A ground-state bootstrap for a spin-½ chain with XIZ, ZIX and YY terms

Each site n ∈ ℤ has a spin ½, with Pauli matrices Xₙ, Yₙ, Zₙ, and

H = Σₙ [XₙZₙ₊₂ + ZₙXₙ₊₂ + YₙYₙ₊₁].

Without a trial state, bound ⟨XₙZₙ₊₂⟩ and the energy per site, e, in every translation-invariant ground state.

Bounds are rounded outwards (lower ones down, upper ones up). Widths and percentages come from the printed bounds.

A ground state is stationary and no local operator A can lower its energy, so ⟨[H, A]⟩ = 0 and ⟨A†[H, A]⟩ ≥ 0. Here

[H, Xₙ] = 2i(−Yₙ₋₁Zₙ − ZₙYₙ₊₁ + Xₙ₋₂Yₙ + YₙXₙ₊₂),
[H, Yₙ] = 2i(−Xₙ₋₂Xₙ + Zₙ₋₂Zₙ − XₙXₙ₊₂ + ZₙZₙ₊₂),
[H, Zₙ] = 2i(Yₙ₋₁Xₙ + XₙYₙ₊₁ − Zₙ₋₂Yₙ − YₙZₙ₊₂).

A semidefinite program over locally translation-invariant density matrices on three spins gives only ⟨XₙZₙ₊₂⟩ ≤ 1. Each line adds one equation, or the real part of one inequality, rescaled and with its strings translated to the origin. It was picked for its gain and brevity, from up to 12 violated ones tried at that step. Its value at the previous optimum and the program's new bound follow. Any last steps that gained almost nothing are left out.
- A = Y₁ − 3Y₂: ⟨X₁Z₃ + Z₁X₃⟩ ≤ 0 (was 1.00), and still ⟨XₙZₙ₊₂⟩ ≤ 1.
- A = X₁Z₂ − Z₁X₂: ⟨Y₁Y₂ + X₁Z₃ − Y₁Y₃ + Z₁X₃⟩ ≤ 0 (was 1.00), and now ⟨XₙZₙ₊₂⟩ ≤ 0.667.

Starting afresh from e ≤ 2.237:
- A = Z₁ − 2iX₁Y₂: ⟨10Y₁Y₂ + 13X₁Z₃ + 4Y₁Y₃ + 13Z₁X₃⟩ ≤ −4 (was 31.73), and now e ≤ 0.001.
- A = X₁Z₂ − Z₁X₂: ⟨Y₁Y₂ + X₁Z₃ − Y₁Y₃ + Z₁X₃⟩ ≤ 0 (was 1.00), and now e ≤ −0.177.
- A = Z₁ − iX₁Y₂: ⟨2Y₁Y₂ + 2X₁Z₃ + Y₁Y₃ + 2Z₁X₃⟩ ≤ −1 (was −0.53), and now e ≤ −0.333.
No short condition was found that clearly improves ⟨XₙZₙ₊₂⟩ ≥ −1.

The state may be averaged over complex conjugation and over the Pauli strings that commute with H, which settles many equations. With the remaining ones that fit the window (for single strings A within it), and the inequalities of all A on k adjacent spins, the bounds are as follows. Widths are those of e, relative to the estimate |e| ≈ 1.51853 from the trial state below.

spins | k | equations | ⟨XₙZₙ₊₂⟩ | e | width / |e| | time
3 | 2 | 0 | −1 to 0.667 | −2.237 to −0.333 | 125% | 0.05 s
4 | 2 | 0 | −1 to 0.667 | −2.237 to −0.333 | 125% | 0.06 s
5 | 3 | 2 | −0.667 to −0.148 | −1.662 to −0.804 | 57% | 0.2 s
6 | 4 | 8 | −0.635 to −0.223 | −1.642 to −0.949 | 46% | 2 s
7 | 4 | 48 | −0.617 to −0.251 | −1.642 to −0.982 | 43% | 21 s

A matrix-product state of bond dimension 32 has ⟨XₙZₙ₊₂⟩ = −0.4877 and proves e ≤ −1.51853. On seven spins:

conditions | ⟨XₙZₙ₊₂⟩
equations only | −0.645 to 0.645
equations, k = 1 | −0.645 to 0.542
equations, k = 2 | −0.645 to 0.382
equations, k = 3 | −0.621 to −0.194
equations, k = 4 | −0.617 to −0.251
e ≤ −1.51853 only | −0.699 to −0.368
equations, k = 4, e ≤ −1.51853 | −0.606 to −0.450

On seven spins positivity alone gives e ≥ −1.642, and commutators add nothing to these digits. Without a trial state, the best bounds are −0.617 ≤ ⟨XₙZₙ₊₂⟩ ≤ −0.251 and −1.642 ≤ e ≤ −0.982. They come from the first table's row for seven spins. The programs' certificates are not printed.